Anticommutation bounds for the Kitaev model in a field on a triangular prism

With Pauli matrices X, Y, Z on 6 sites, H is the sum of
−2XᵢXⱼ on i–j = 1–3, 2–5, 4–6
−2YᵢYⱼ on i–j = 1–2, 3–6, 4–5
−3ZᵢZⱼ on i–j = 1–4, 2–3, 5–6
−2Zᵢ on every site
Bound its lowest eigenvalue E₀.

Bounds, including those on the stars' eigenvalues, are rounded outwards (lower ones down, upper ones up). Percentages come from the printed bounds.

The 15 terms alone give E₀ ≥ −12×2 − 3×3 = −33. If strings P anticommute in pairs, (Σ cP)² = Σ c². Split H into such groups, and add up their minima:
  −2X₁X₃ − 2Y₁Y₂ − 3Z₁Z₄ ≥ −√17
  −2X₂X₅ − 3Z₂Z₃ ≥ −√13
  −2X₄X₆ − 2Y₄Y₅ − 3Z₅Z₆ ≥ −√17
  −2Y₃Y₆ − 2Z₃ ≥ −√8
  the 5 terms left, one by one, ≥ −10
So E₀ ≥ −2×√17 − √13 − √8 − 5×2 ≥ −24.681.

Halving some terms between two groups does better:
  −X₁X₃ − Y₁Y₂ − 3Z₁Z₄ ≥ −√11
  −X₁X₃ − Y₃Y₆ − 3Z₂Z₃ ≥ −√11
  −X₂X₅ − Y₁Y₂ − 2Z₂ ≥ −√6
  −X₂X₅ − Y₄Y₅ − 2Z₅ ≥ −√6
  −X₄X₆ − Y₃Y₆ − 2Z₆ ≥ −√6
  −X₄X₆ − Y₄Y₅ − 3Z₅Z₆ ≥ −√11
  −2Z₁ ≥ −2
  −2Z₃ ≥ −2
  −2Z₄ ≥ −2
So E₀ ≥ −3×√11 − 3×√6 − 3×2 ≥ −23.299.

Or split H into stars, each with the field on a site and half of each of its bonds. Their lowest eigenvalues are at least −3.775 for {1…6}, so E₀ ≥ −22.65.

From above, take a stabilizer state with Z₁ = Z₂ = Z₃ = Z₄ = Z₅ = Z₆ = +1. Then Z₁Z₄ = Z₁·Z₄ = +1, Z₂Z₃ = Z₂·Z₃ = +1 and Z₅Z₆ = Z₅·Z₆ = +1. The other 6 terms average 0, as each anticommutes with one of these (X₁X₃ with Z₁, X₂X₅ with Z₂, X₄X₆ with Z₄, Y₁Y₂ with Z₁, Y₃Y₆ with Z₃, Y₄Y₅ with Z₄). So E₀ ≤ −3×3 − 6×2 = −21.

Diagonalization certifies −22.18256 ≤ E₀ ≤ −22.18255. Relative to that upper bound, the groups are 5.0% off, the stars 2.1% and the stabilizer state 5.3%. A moment bound minimizes ⟨H⟩ requiring only ⟨O†O⟩ ≥ 0, for O in the span of 1 and:
  the 18 single Paulis (30 moments after symmetry): E₀ ≥ −23.833, 7.4% off
  the 15 terms, knowing only which anticommute (Lovász): E₀ ≥ −22.650, 2.1% off
  the terms, with their true products (46 moments): E₀ ≥ −22.315, 0.60% off
  + all strings on a site or bond (271 moments, 0.1 s): E₀ ≥ −22.18339, 0.0038% off
  + products of touching terms (320 moments, 0.2 s): E₀ ≥ −22.18261, <0.001% off
  + products of any two terms (467 moments, 0.5 s): E₀ ≥ −22.18256, <0.001% off

Uncertified means of each type of term:
term | Lovász | last relaxation | a ground state
XX | 0.265 | 0.194 | 0.194
YY | 0.265 | 0.194 | 0.194
ZZ | 0.927 | 0.925 | 0.925
Z | 0.927 | 0.961 | 0.961